Orientation of ¹³⁸Ba⁸⁰Se in 1 kV/cm and 2 GW/cm²

Treat ¹³⁸Ba⁸⁰Se as a rigid linear rotor with B = 1.379 GHz. A static field of 1 kV/cm acts on its dipole of 11.06 D, and a nonresonant laser of 2 GW/cm², polarized along that field, acts on its polarizability anisotropy of 18 Å³ (B3LYP/def2-TZVPPD). The coupling is 0.5034 GHz per D·kV/cm and 0.3163 GHz per Å³·GW/cm². In units of B, rounded, with constants dropped and nuclear spin ignored,

H = J² − 4.04 cos θ − 8.26 cos²θ,

where θ is the angle between axis and field. The angular momentum J has projection M = 1 on the field. Bound the lowest energy E in this sector, and its ⟨cos θ⟩. All claims are about this model, not about experiment.

Bounds, including derived ones and the tabulated min U and max U, are rounded outwards (lower ones down, upper ones up). Slacks come from the printed numbers.

Put c = cos θ and write the state's θ dependence as (1 − c²)^(1/2)f(c). Then H takes f to −(1 − c²)f″ + 4cf′ + (2 − 4.04c − 8.26c²)f. Dropping the derivatives gives E ≥ −10.30, from c = 1. The field-free state f = 1 has ⟨c⟩ = 0 and ⟨c²⟩ = 0.2, so E ≤ 0.348.

For f = exp(∫W dc) the local energy is

U = 2 − 4.04c − 8.26c² + 4cW − (1 − c²)(W′ + W²),

and Barta's inequalities put E between its least and greatest values on [−1, 1]. The least is concave in W, so finding a good polynomial W is a convex problem.

W = 1 gives U = 1 − 0.04c − 7.26c², with minima −6.22 at c = −1 and −6.30 at c = 1.

W = 1.15 + 1.22c gives U = −0.5425 − 2.246c − 2.3259c² + 2.806c³ + 1.4884c⁴, with minima −1.940 at c = −1 and −1.949 at c = 0.66.

W = 1.4705 + 1.178c − 0.465c² gives U ≈ −1.34037 − 0.6925c − 0.22775c² + 1.77004c³ − 0.19611c⁴ − 1.09554c⁵ + 0.21623c⁶, with minima −1.5618 at c = −0.93, −1.5654 at c = 0.5 and −1.5660 at c = 1.

In the table, Ritz's upper bound uses a polynomial f of one degree more than W. Degree 25 gives E ≤ −1.50882649, which is 1.86 below the field-free state's energy. Slack is the distance from min U up to that bound, relative to 1.86. The moments are those of the dual optimum, an uncertified distribution on the lowest points of U.

degree of W | min U | slack | max U | Ritz | ⟨c⟩ | ⟨c²⟩ | time
0 | −6.3 | 258% | 1.1 | −0.68 | 0.000 | 1.000 | 30 ms
1 | −1.95 | 24% | −0.1 | −1.35 | 0.517 | 0.469 | 50 ms
2 | −1.566 | 3.1% | −1.19 | −1.488 | 0.557 | 0.421 | 70 ms
3 | −1.5125 | 0.20% | −0.3 | −1.5072 | 0.550 | 0.412 | 90 ms
5 | −1.5103 | 0.079% | −1.11 | −1.5088229 | 0.552 | 0.411 | 100 ms
7 | −1.50902 | 0.010% | −1.483 | −1.50882648 | 0.552 | 0.411 | 200 ms
10 | −1.5088314 | 0.00026% | −1.498 | −1.50882649 | 0.552 | 0.411 | 400 ms

The state of degree 25 has ⟨c⟩ = 0.552 and ⟨c²⟩ = 0.411. Altogether −1.5088314 ≤ E ≤ −1.50882649, or about −2.081 GHz for ¹³⁸Ba⁸⁰Se. Ritz's bound is at least as close as Barta's in every row. The constant W = 4.04/4 would make U flat, and the bound exact, if the cos²θ coupling were W² ≈ 1.02 in place of 8.26.

E is concave in the coupling x = 4.04 of cos θ, with slope −⟨cos θ⟩. Lower bounds on either side (each from its own W), with the Ritz bound at x (rounded up), therefore enclose the slope. W of degree 0 gives E ≥ −18 at x = −25.96 and E ≥ −24 at 34.04, so (−18 + 1)/30 ≤ ⟨cos θ⟩ ≤ (−1 + 24)/30, or −0.6 ≤ ⟨cos θ⟩ ≤ 0.8. W of degree 1 gives E ≥ −0.6 at x = 1.04 and E ≥ −3.6 at 7.04, so (−0.6 + 1.5)/3 ≤ ⟨cos θ⟩ ≤ (−1.5 + 3.6)/3, or 0.30 ≤ ⟨cos θ⟩ ≤ 0.70. W of degree 10 gives E ≥ −1.503314 at x = 4.03 and E ≥ −1.514354 at 4.05, so (−1.503314 + 1.508826)/0.01 ≤ ⟨cos θ⟩ ≤ (−1.508826 + 1.514354)/0.01, or 0.5512 ≤ ⟨cos θ⟩ ≤ 0.5528. The mean dipole of ¹³⁸Ba⁸⁰Se along the field is between 6.096 and 6.114 D.

Gaps and ratios use the printed bounds unless stated. Intermediate decimals and uncertified values are each rounded from full precision. The final lower bound is the table's at degree 10.